Casimir inequalities for the spin-(½, 3/2) Heisenberg sawtooth chain

Each cell n ∈ ℤ has spins aₙ and bₙ of lengths ½ and 3/2 (ħ = 1), and

H = Σₙ [aₙ·bₙ + bₙ·aₙ₊₁ + 2 aₙ·aₙ₊₁].

Bound the ground-state energy per cell, e, in exact rationals by adding angular momenta.

Bounds and percentage ranges are rounded outwards (lower ends down, upper ends up), but a fraction's decimal after ≈ is rounded to the nearest. The gap and percentages come from the printed bounds.

Averaged over n, let x = ⟨aₙ·bₙ + bₙ·aₙ₊₁⟩/2 and y = ⟨aₙ·aₙ₊₁⟩, so that e = 2x + 2y. A block here is two groups of spins, with one coupling inside each and one between them. The pairs in a group of total length A add up to [A(A + 1) − Σs(s + 1)]/2, and groups of lengths A ≥ B have a scalar product in [−B(A + 1), AB]. A block's lowest level, averaged over its images under the lattice's symmetries, is a linear inequality on the means, and a linear program combines these.

Single bonds give x ≥ −5/4 and y ≥ −3/4, so e ≥ −5/2 − 3/2 = −4.

Blocks of three spins:
- a₂·(b₁ + b₂) ≥ −½×(3 + 1), so x ≥ −1 (the last optimum had −5/4).
- With a₁ + a₂ of length 0 or 1, 2 b₁·(a₁ + a₂) + 5 a₁·a₂ is at least 0 − 15/4 = −15/4 or −5 + 5/4 = −15/4, so 4x + 5y ≥ −15/4 (was −35/4).
Then e = (2/5)x + (2/5)(4x + 5y) ≥ −2/5 − 3/2 = −19/10 = −1.9. An optimal point is x = −1, y = 1/20. Such blocks of four, five or six gain nothing in x and y alone.

Bring in the uncoupled p = ⟨bₙ·bₙ₊₁⟩, q = ⟨aₙ·bₙ₊₁ + bₙ·aₙ₊₂⟩/2 and r = ⟨aₙ·aₙ₊₂⟩, which must cancel in the end:
- With a₁ + b₁ + b₂ + a₃ of length 0, 1, 2, 3 or 4, 6 a₂·(a₁ + b₁ + b₂ + a₃) + a₁·b₁ + a₁·b₂ + a₁·a₃ + b₁·b₂ + b₁·a₃ + b₂·a₃ is at least −9/2, −19/2, −21/2, −21/2 or −19/2, so 14x + 12y + p + 2q + r ≥ −21/2.
- With a₁ + b₁ and b₂ + a₃ of lengths (1, 1), (1, 2), (2, 1) or (2, 2), −2 (a₁ + b₁)·(b₂ + a₃) + a₁·b₁ + 2 b₂·a₃ is at least −2 − 5/4 − 5/2 = −23/4, −4 − 5/4 + 3/2 = −15/4, −4 + 3/4 − 5/2 = −23/4 or −8 + 3/4 + 3/2 = −23/4, so 3x − 2p − 4q − 2r ≥ −23/4.
Then e = (14/59)(4x + 5y) + (4/59)(14x + 12y + p + 2q + r) + (2/59)(3x − 2p − 4q − 2r) ≥ −105/118 − 42/59 − 23/118 = −106/59 ≈ −1.7966. An optimal point is x = −175/236, y = −37/236, p = 383/236, q = 33/236, r = −33/236.

All two-group blocks of up to six among seven consecutive spins (ordered a₁, b₁, a₂, …), with 9 unknowns, stay at −106/59. The uncoupled p, q and r were picked with hindsight, by trying subsets of the means in this program's certificate.

From above, take products of blocks in which two groups at full length are coupled to their least total spin. The projection theorem gives the moments, and a bond between blocks has their product. Periods of 1, 2, 3 and 4 cells were searched.
- Single spins, repeated every cell: point a₁ up and b₁ down. Then x = −3/4 and y = 1/4, so e ≤ −1.
- Pairs, repeated every cell: couple b₁ with a₁ to total spin 1, pointing up, so that ⟨a₁·b₁⟩ = −5/4, ⟨bᶻ₁⟩ = 5/4 and ⟨aᶻ₁⟩ = −1/4. Then x = (−5/4 − 5/16)/2 = −25/32 and y = 1/16, so e ≤ −23/16 = −1.4375.
- Up to five spins: nothing lower was found.

Numerically, locally translation-invariant density matrices on 8 spins certify e ≥ −1.6523 (2 s for the best cluster tried), and a matrix-product state of bond dimension 32 certifies e ≤ −1.6506 (0.6 s). The gap between the rational bounds −106/59 and −23/16 is 0.359, about 22% of |e| ≈ 1.6506. By the numerical bounds, the rational lower bound's own error is 40 to 41% of that gap.

The matrix-product state has x = −0.908, y = 0.083, p = 1.750, q = −0.236 and r = 0.051 (uncertified). Its excess over −106/59 is the sum of each inequality's slack times its multiplier:

inequality | slack | multiplier | product
4x + 5y ≥ −15/4 | 0.533 | 14/59 | 0.126
14x + 12y + p + 2q + r ≥ −21/2 | 0.113 | 4/59 | 0.008
3x − 2p − 4q − 2r ≥ −23/4 | 0.368 | 2/59 | 0.012

These products, from the rounded means, add up to 0.146.

With coupling J on the y bonds, e = 2x + Jy. Keep to coupled pairs. Other blocks then matter too:
- a₂·(a₁ + a₃) ≥ −½×(1 + 1), so y ≥ −1/2.

J | optimal x, y | e ≥
0 to 5/2 | −1, 1/20 | −2 + (1/20)J
5/2 to 4 | −5/16, −1/2 | −5/8 − (1/2)J